Two-electron density-matrix bounds for ketene (H₂CCO) with C1–C2 at 2.6 Å, (10e, 9o)

The model geometry is planar C2v, with these bond lengths in Å: C1–C2 1.32; C2–O 1.16; C1–H1, C1–H2 1.09. Angles: C1–C2–O 180°, H1–C1–C2 120°. From there C1–C2 is set to 2.6 Å, the pieces moving rigidly. H is the Coulomb Hamiltonian of 10 electrons in the 9 natural orbitals of a ¹A₁ CASSCF/def2-SVP solution, with 6 inner orbitals (5 a₁, 1 b₂) kept full. This finite model is defined by its integrals in double precision, and its lower bounds say nothing about the continuum.

Orbitals (C2v labels; main atomic weights):
1 (a₁): σ(C1–C2, C2–O); C2 2s 72%, C2 2p 14%
2 (a₁): σ(C2–O); O 2p 55%, C2 2p 36%
3 (b₂): in-plane π(C2–O); O 2p 73%, C2 2p 26%
4 (b₁): π(C2–O); O 2p 73%, C2 2p 26%
5 (a₁): on C1; C1 2p 65%, C1 2s 30%
6 (b₁): C1 2pπ
7 (b₂): in-plane π*(C2–O); C2 2p 69%, O 2p 25%
8 (b₁): π*(C2–O); C2 2p 69%, O 2p 25%
9 (a₁): σ*(C2–O); C2 2p 38%, O 2p 18%, C2 2s 16%, non-valence 12%

The determinant Φ with occupations |222220000⟩ lies at −151.4383 hartree. E is H's lowest singlet eigenvalue, in millihartree (mEh) from there, and −E will be called the correlation energy. How closely does each positivity condition bound E, and what does it forbid?

Energy bounds are rounded outwards (lower ones down, upper ones up). The gaps and percentages that follow come from the printed numbers, and are rounded down where marked ≥.

⟨H⟩ is linear in the one- and two-electron density matrices (the moments), so its minimum under conditions that every state obeys is a lower bound, here certified in interval arithmetic. The minimizing moments are called the optimum. With annihilators a, occupations n = a†a and their total N, ⟨B†B⟩ ≥ 0 for any linear combination B of monomials aa (D), a†a† (Q) or a†a (G). For aaa (T1) or a†aa (T2), the three-electron terms cancel in ⟨B†B + BB†⟩ ≥ 0. The moments are spin-invariant, and obey the sum rules ⟨X(N − 10)⟩ = ⟨XS_z⟩ = 0 for X = 1 or a†a. So the 10 electrons form 15 singlet and 30 triplet pairs, and the 8 holes 10 and 18. The 534 distinct moments fill blocks of these sizes.
operators | A₁ | A₂ | B₁ | B₂
D, Q, spin 0 | 19 | 6 | 12 | 8
D, Q, spin 1 | 10 | 6 | 12 | 8
G, spin 0 | 29 | 12 | 24 | 16
G, spin 1 | 29 | 12 | 24 | 16
T1, spin 1/2 | 72 | 48 | 68 | 52
T1, spin 3/2 | 20 | 24 | 22 | 18
T2, spin 1/2 | 220 | 144 | 207 | 158
T2, spin 3/2 | 92 | 72 | 90 | 70

H couples Φ by V = 69 mEh to a function with occupations |222202000⟩ that lies Δ = 164 above it, so those two alone reach about Δ/2 − √(V² + Δ²/4) = −25. Full CI (1,408 ¹A₁ functions) gives a state Ψ with the leading weights |222220000⟩ 0.828, |222202000⟩ 0.110, |221120110⟩ 0.014, |220220200⟩ 0.0094, |222020020⟩ 0.0093, |211220101⟩ 0.0054 and occupations 1.988, 1.980, 1.952, 1.952, 1.763, 0.236, 0.054, 0.054, 0.021. Ψ proves E ≤ −161.453 and is numerically exact, so a lower bound's gap to that is its own slack. Among cheaper upper bounds, CISD (72 functions) gives −141, CISDT (286 functions) gives −144.1 and CISDTQ (737 functions) gives −159.95.

In the ladder, Pauli caps each spin orbital at one electron. An eigenvalue is the least value of a condition's mean square over B with coefficients of norm 1, and the last column has those below −10⁻⁵ of the next two conditions, at each optimum.
conditions | E ≥ | gap | gap over −E | seconds | eigenvalues
D | −8986 | 8824.547 | 5466% | 0.08 | Q −4.0, G −20
D+Pauli | −6784 | 6622.547 | 4102% | 0.08 | Q −1.0, G −6.9
DQ | −1496 | 1334.547 | 827% | 0.09 | G −1.7, T1 −0.50
DG | −192.1 | 30.647 | 19% | 0.2 | Q −0.071, T1 −0.065
DQG | −175.52 | 14.067 | 8.7% | 0.2 | T1 −0.017, T2 −0.041
DQG+T1 | −168.06 | 6.607 | 4.1% | 0.4 | T2 −0.017
DQG+T2 | −162.230 | 0.777 | 0.48% | 3.1 | T1 −0.00005
DQG+T1+T2 | −162.227 | 0.774 | 0.48% | 3.3 | –

D alone lets orbital 5 [on C1] hold 4.42 electrons, and Pauli closes 25% of the D gap.

The D+Pauli optimum violates Q, for example on orbital 5 [on C1]. For B = a†₅↑a†₅↓, B†B = (1−n₅↑)(1−n₅↓) = 1 − n₅↑ − n₅↓ + n₅↑n₅↓ has the mean 0.118 in Ψ, but −0.982 in that optimum. In all, Q closes 80% of the D+Pauli gap. Imposing this inequality alone gives E ≥ −6675, or 2.1% of the gain from Q.

The DQ optimum violates G, for example on orbitals 6 [C1 2pπ] and 7 [in-plane π*(C2–O)]. For B = a†₆↑a₇↓, B†B = (1−n₆↑)n₇↓ = n₇↓ − n₆↑n₇↓ has the mean 0.024 in Ψ, but −0.197 in that optimum. In all, G closes 99% of the DQ gap. Imposing this inequality alone gains next to nothing. All of G on these 2 orbitals gains next to nothing.

The DG optimum violates Q, for example on orbitals 1 [σ(C1–C2, C2–O)], 5 [on C1] and 6 [C1 2pπ]. Take B₁ = a†₆↑a†₆↓, B₂ = a†₅↑a†₅↓ and B₃ = a†₁↑a†₁↓.
rounded mean of | Ψ | DG
B₁†B₁ = (1−n₆↑)(1−n₆↓) = 1 − n₆↑ − n₆↓ + n₆↑n₆↓ | 0.882 | 0.863
B₂†B₂ = (1−n₅↑)(1−n₅↓) = 1 − n₅↑ − n₅↓ + n₅↑n₅↓ | 0.118 | 0.121
B₃†B₃ = (1−n₁↑)(1−n₁↓) = 1 − n₁↑ − n₁↓ + n₁↑n₁↓ | 0.005 | 0.011
B₁†B₂ = a₆↓a₆↑a†₅↑a†₅↓ = a†₅↑a†₅↓a₆↓a₆↑ | −0.322 | −0.326
B₁†B₃ = a₆↓a₆↑a†₁↑a†₁↓ = a†₁↑a†₁↓a₆↓a₆↑ | 0.002 | −0.006
B₂†B₃ = a₅↓a₅↑a†₁↑a†₁↓ = a†₁↑a†₁↓a₅↓a₅↑ | 0.000 | −0.026
For B = B₁ + 2B₂ + 2B₃, the last column gives ⟨B†B⟩ = 0.863 + 4×0.121 + 4×0.011 − 4×0.326 − 4×0.006 − 8×0.026 = −0.145, against 0.094 in Ψ. In all, Q closes 54% of the DG gap. Imposing this 3×3 block alone gives E ≥ −191.9, or 1.2% of the gain from Q. All of Q on these 3 orbitals gives E ≥ −191.7, or 2.4% of that gain.

The DQG optimum violates T1, for example on orbitals 3 [in-plane π(C2–O)], 5 [on C1] and 6 [C1 2pπ]. Take B₁ = a₅↓a₅↑a₃↑ and B₂ = a₆↓a₆↑a₃↑ (braces are anticommutators).
rounded mean of | Ψ | DQG
{B₁†, B₁} = n₃↑n₅↑n₅↓ + (1−n₃↑)(1−n₅↑)(1−n₅↓) = 1 − n₃↑ − n₅↑ − n₅↓ + n₃↑n₅↑ + n₃↑n₅↓ + n₅↑n₅↓ | 0.863 | 0.881
{B₂†, B₂} = n₃↑n₆↑n₆↓ + (1−n₃↑)(1−n₆↑)(1−n₆↓) | 0.136 | 0.103
{B₁†, B₂} = [n₃↑ + (1−n₃↑)]a†₅↑a†₅↓a₆↓a₆↑ = a†₅↑a†₅↓a₆↓a₆↑ | −0.322 | −0.327
In the last column the cross term's size exceeds the Cauchy–Schwarz limit √(0.881×0.103) = 0.301. For B = B₁ + 3B₂, ⟨B†B + BB†⟩ = 0.881 + 9×0.103 − 6×0.327 = −0.154, against 0.155 in Ψ. In all, T1 closes 53% of the DQG gap. Imposing this 2×2 block alone gives E ≥ −175.45, or 0.9% of the gain from T1. All of T1 on these 3 orbitals gives E ≥ −175.13, or 5.2% of that gain.

The DQG optimum violates T2, for example on orbitals 5 [on C1], 6 [C1 2pπ] and 7 [in-plane π*(C2–O)]. Take B₁ = a†₇↓a₅↓a₅↑ and B₂ = a†₇↓a₆↓a₆↑.
rounded mean of | Ψ | DQG
{B₁†, B₁} = n₅↑n₅↓(1−n₇↓) + (1−n₅↑)(1−n₅↓)n₇↓ = n₇↓ + n₅↑n₅↓ − n₅↑n₇↓ − n₅↓n₇↓ | 0.861 | 0.881
{B₂†, B₂} = n₆↑n₆↓(1−n₇↓) + (1−n₆↑)(1−n₆↓)n₇↓ | 0.138 | 0.101
{B₁†, B₂} = [(1−n₇↓) + n₇↓]a†₅↑a†₅↓a₆↓a₆↑ = a†₅↑a†₅↓a₆↓a₆↑ | −0.322 | −0.327
In the last column the cross term's size exceeds the Cauchy–Schwarz limit √(0.881×0.101) = 0.298. For B = B₁ + 3B₂, ⟨B†B + BB†⟩ = 0.881 + 9×0.101 − 6×0.327 = −0.172, against 0.171 in Ψ. In all, T2 closes 94% of the DQG gap. Imposing this 2×2 block alone gives E ≥ −175.42, or 0.8% of the gain from T2. All of T2 on these 3 orbitals gives E ≥ −175.38, or 1.1% of that gain.

The DQG+T1 optimum violates T2, for example on orbitals 3 [in-plane π(C2–O)], 5 [on C1] and 6 [C1 2pπ]. Take B₁ = a†₅↓a₆↓a₆↑, B₂ = n₃↑a₅↑, B₃ = n₅↓a₅↑ and B₄ = n₆↑a₅↑, with {B₁†, B₂} = 0.
rounded mean of | Ψ | DQG+T1
{B₁†, B₁} = (1−n₅↓)n₆↑n₆↓ + n₅↓(1−n₆↑)(1−n₆↓) = n₅↓ − n₅↓n₆↑ − n₅↓n₆↓ + n₆↑n₆↓ | 0.9989 | 0.9936
{B₂†, B₂} = n₃↑n₅↑ + n₃↑(1−n₅↑) | 0.9761 | 0.9734
{B₃†, B₃} = n₅↑n₅↓ + (1−n₅↑)n₅↓ | 0.8817 | 0.8771
{B₄†, B₄} = n₅↑n₆↑ + (1−n₅↑)n₆↑ | 0.1181 | 0.1241
{B₁†, B₃} = a†₆↑a†₆↓a₅↓a†₅↓a₅↓a₅↑ = a†₆↑a†₆↓a₅↓a₅↑ | −0.3218 | −0.3230
{B₁†, B₄} = a†₆↑a₆↑a₅↑a†₆↑a†₆↓a₅↓ = −a†₆↑a†₆↓a₅↓a₅↑ | 0.3218 | 0.3230
{B₂†, B₃} = n₃↑n₅↑n₅↓ + n₃↑(1−n₅↑)n₅↓ = n₃↑n₅↓ | 0.8607 | 0.8648
{B₂†, B₄} = n₃↑n₅↑n₆↑ + n₃↑(1−n₅↑)n₆↑ = n₃↑n₆↑ | 0.1151 | 0.1097
{B₃†, B₄} = n₅↑n₅↓n₆↑ + (1−n₅↑)n₅↓n₆↑ = n₅↓n₆↑ | 0.0003 | 0.0022
For B = 3B₁ − 4B₂ + 5B₃ − 5B₄, the last column gives ⟨B†B + BB†⟩ = 9×0.9936 + 16×0.9734 + 25×0.8771 + 25×0.1241 − 30×0.3230 − 30×0.3230 − 40×0.8648 + 40×0.1097 − 50×0.0022 = −0.1472, against 0.4557 in Ψ. In all, T2 closes 88% of the DQG+T1 gap. Imposing this 4×4 block alone gives E ≥ −168.03, or 0.5% of the gain from T2. All of T2 on these 3 orbitals gives E ≥ −168.01, or 0.9% of that gain.

The optima's moments, here and above, are uncertified. In this selection, n with no arrow counts both spins, and S is an orbital's spin.
rounded mean of | Ψ | DQG+T1+T2 | DQG+T1 | DQG | DQ
n₁ | 1.988 | 1.988 | 1.984 | 1.972 | 1.567
n₂ | 1.980 | 1.980 | 1.978 | 1.975 | 1.508
n₃ | 1.952 | 1.951 | 1.947 | 1.942 | 1.592
n₄ | 1.952 | 1.951 | 1.947 | 1.942 | 1.596
n₅ | 1.763 | 1.762 | 1.754 | 1.741 | 1.003
n₆ | 0.236 | 0.238 | 0.248 | 0.279 | 1.000
n₇ | 0.054 | 0.055 | 0.060 | 0.064 | 0.685
n₈ | 0.054 | 0.055 | 0.060 | 0.064 | 0.670
n₉ | 0.021 | 0.021 | 0.022 | 0.022 | 0.379
a†₆↑a†₆↓a₅↓a₅↑ | −0.322 | −0.322 | −0.323 | −0.327 | 0.006
a†₇↑a†₇↓a₃↓a₃↑ | −0.105 | −0.106 | −0.111 | −0.113 | −0.237
a†₈↑a†₈↓a₄↓a₄↑ | −0.104 | −0.106 | −0.110 | −0.112 | −0.242
S₃·S₇ | −0.015 | −0.015 | −0.016 | −0.013 | −0.017
S₄·S₈ | −0.015 | −0.015 | −0.015 | −0.013 | −0.018

So −162.227 ≤ E ≤ −161.453. CISD provably holds at least 141/175.52 ≥ 80.3% of the correlation energy by DQG, and 141/162.227 ≥ 86.9% by DQG+T1+T2.